Building a superpotential for the Cornell potential for bottomonium, one function at a time

In the continuum in three dimensions, H = −0.2∇² + V(r), in GeV and GeV⁻¹, for two quarks of mass 5, with V(r) = −0.6/r + 0.2r. Bound the lowest level E with ℓ = 2 and with ℓ = 4 by factorizing H. Errors are relative to the kinetic energy.

Bounds are rounded outwards (lower ones down, upper ones up). Errors come from the printed numbers, unless stated otherwise.

For ℓ = 2 and any φ(r), let A = d/dr − 3/r + φ. On reduced radial functions H = 0.2A†A + L, where L = V + 0.2(φ′ + 6φ/r − φ²), so E ≥ inf L (Barta), as A†A ≥ 0. If the solution of Au = 0 has a finite norm and energy, it gives the upper bound ⟨L⟩. Maximizing inf L is a convex problem. Of 32 candidate terms, each step adds the one that does best and can be rounded and proved in interval arithmetic, with near ties going to the shorter formula. A few of the others, picked by rank, are compared with it, using unrounded and uncertified optima. The tables give each step's bounds, L at a few radii, and the time to round and prove the lower bound. Errors are measured from the middle of the node count's interval.

1. Alone, √(0.5 + r) leaves an error of 3.1%. Using a constant instead would make it 5.4 times as large, and using 1/(10 + r) instead would make it 7.3 times as large. With φ = 0.8√(0.5 + r), L = −0.6/r − 0.064 + 0.072r + 0.96√(0.5 + r)/r + 0.08/√(0.5 + r) ≥ 0.586, tightest at r ≈ 2.4. Here u = r³ exp(−8(0.5 + r)^(3/2)/15).
2. Adding r/√(0.25 + r²) removes 95% of the error. That gain would be 86% as large with r e^(−0.25r²), 38% with a constant and under 1% with 1/r. With φ = √(0.5 + r) − 0.3492r/√(0.25 + r²), L = −0.6/r − 0.1 + 1.2√(0.5 + r)/r + 0.13968r√(0.5 + r)/√(0.25 + r²) + 0.1/√(0.5 + r) − 0.48888/√(0.25 + r²) − 0.024388128r²/(0.25 + r²) + 0.06984r²/(0.25 + r²)^(3/2) ≥ 0.59737, tightest at r ≈ 2.8. Here u = r³ exp(0.3492√(0.25 + r²) − 2(0.5 + r)^(3/2)/3).
3. Adding r e^(−0.5r) removes 59% of the error. That gain would be 92% as large with r/√(100 + r²), 13% with 1/r and 7.9% with √(2 + r). With φ = 0.993√(0.5 + r) − 0.31r/√(0.25 + r²) − 0.03666r e^(−0.5r), φ′ = 0.4965/√(0.5 + r) − 0.62/(1 + 4r²)^(3/2) + 0.01833(r − 2)e^(−0.5r) and L ≥ 0.5977, tightest at r ≈ 1.5 and 2.8.
4. Adding r/√(100 + r²) removes 87% of the error. That gain would be 99.8% as large with e^(−0.1r). With φ = 0.736√(0.5 + r) − 0.074r/√(0.25 + r²) − 0.0105r e^(−0.5r) + 0.80235r/√(100 + r²), φ′ = 0.368/√(0.5 + r) − 0.148/(1 + 4r²)^(3/2) + 0.00525(r − 2)e^(−0.5r) + 80.235/(100 + r²)^(3/2) and L ≥ 0.597897, tightest at r ≈ 2.0 and 3.2.
5. Adding 1/(0.5 + r) removes 39% of the error. That gain would be 74% as large with r/√(4 + r²). With φ = 0.4√(0.5 + r) + 0.06r/√(0.25 + r²) + 0.1233r e^(−0.5r) + 2.09699r/√(100 + r²) + 0.12234/(0.5 + r), φ′ = 0.2/√(0.5 + r) + 0.12/(1 + 4r²)^(3/2) + 0.06165(2 − r)e^(−0.5r) + 209.699/(100 + r²)^(3/2) − 0.48936/(1 + 2r)² and L ≥ 0.597908, tightest at r ≈ 1.0, 2.2 and 3.8.

A validated node count gives 0.597925549 < E < 0.597925550, with a kinetic energy near 0.381.
step | lower | error | upper | error | L(0.9) | L(1.7) | L(2.4) | L(3.2) | L(5) | time
1 | 0.586 | 3.1% | 0.59828 | 0.093% | 0.664 | 0.597 | 0.587 | 0.598 | 0.660 | 10 ms
2 | 0.59737 | 0.15% | 0.5979270 | 0.00038% | 0.59830 | 0.59817 | 0.59757 | 0.59757 | 0.60377 | 50 ms
3 | 0.5977 | 0.059% | 0.5979268 | 0.00033% | 0.60179 | 0.59772 | 0.59773 | 0.59775 | 0.60016 | 0.1 s
4 | 0.597897 | 0.0075% | 0.597925590 | 0.000011% | 0.597907 | 0.597908 | 0.597903 | 0.597899 | 0.59919 | 0.1 s
5 | 0.597908 | 0.0046% | 0.597925562 | 3.3×10⁻⁶% | 0.597929 | 0.597926 | 0.597911 | 0.597926 | 0.598505 | 0.2 s

Refitting without one term multiplies the final unrounded error by 2.4 (√(0.5 + r)), 1.1 (r/√(0.25 + r²)), 1.6 (r e^(−0.5r)), 2.4 (r/√(100 + r²)) and 1.6 (1/(0.5 + r)). At step 5 the dual optimum (uncertified), the lowest-energy distribution that these terms can't rule out, puts probabilities 0.09, 0.68 and 0.23 at r ≈ 1.1, 2.2 and 3.7. Its ⟨r⟩ ≈ 2.45 and ⟨V⟩ ≈ 0.217 compare with the true 2.45 and 0.217.

For ℓ = 4, L = V + 0.2(φ′ + 10φ/r − φ²).

1. Alone, √(1 + r) leaves an error of 4.2%. Using a constant instead would make it 2.7 times as large, and using 1/(10 + r) instead would make it 3.9 times as large. With φ = 0.7√(1 + r), L = −0.6/r − 0.098 + 0.102r + 1.4√(1 + r)/r + 0.07/√(1 + r) ≥ 0.969, tightest at r ≈ 3.5. Here u = r⁵ exp(−7(1 + r)^(3/2)/15).
2. Adding r/√(100 + r²) removes 98% of the error. That gain would be 97% as large with r/(4 + r²). With φ = 0.383√(1 + r) + 1.984r/√(100 + r²), L = −0.6/r − 0.0293378 + 0.1706622r + 0.766√(1 + r)/r + 0.0383/√(1 + r) − 0.3039488r√(1 + r)/√(100 + r²) + 4.3648/√(100 + r²) − 0.7872512r²/(100 + r²) − 0.3968r²/(100 + r²)^(3/2) ≥ 0.98768, tightest at r ≈ 2.9 and 4.7. Here u = r⁵ exp(−383(1 + r)^(3/2)/1500 − 1.984√(100 + r²)).
3. Adding e^(−0.1r) removes 78% of the error. That gain would be 96% as large with a constant. With φ = 0.747√(1 + r) + 0.597r/√(100 + r²) − 0.4467e^(−0.1r), φ′ = 0.3735/√(1 + r) + 59.7/(100 + r²)^(3/2) + 0.04467e^(−0.1r) and L ≥ 0.987959, tightest at r ≈ 2.8 and 4.4.

A validated node count gives 0.988037970 < E < 0.988037971, with a kinetic energy near 0.448.
step | lower | error | upper | error | L(2) | L(2.7) | L(3.5) | L(4.5) | L(6) | time
1 | 0.969 | 4.2% | 0.9895 | 0.33% | 1.059 | 0.989 | 0.969 | 0.987 | 1.058 | 20 ms
2 | 0.98768 | 0.080% | 0.9880398 | 0.00041% | 0.99046 | 0.98775 | 0.98785 | 0.98770 | 0.99002 | 50 ms
3 | 0.987959 | 0.018% | 0.98803810 | 0.000029% | 0.988410 | 0.987963 | 0.987988 | 0.987963 | 0.98913 | 90 ms

At step 2 the dual optimum (uncertified), the lowest-energy distribution that these terms can't rule out, puts probabilities 0.596 and 0.404 at r ≈ 2.85 and 4.68. Its ⟨r⟩ ≈ 3.59 and ⟨V⟩ ≈ 0.541 compare with the true 3.59 and 0.540.

These factorizations alone put the excitation energy between 0.390033 and 0.390131.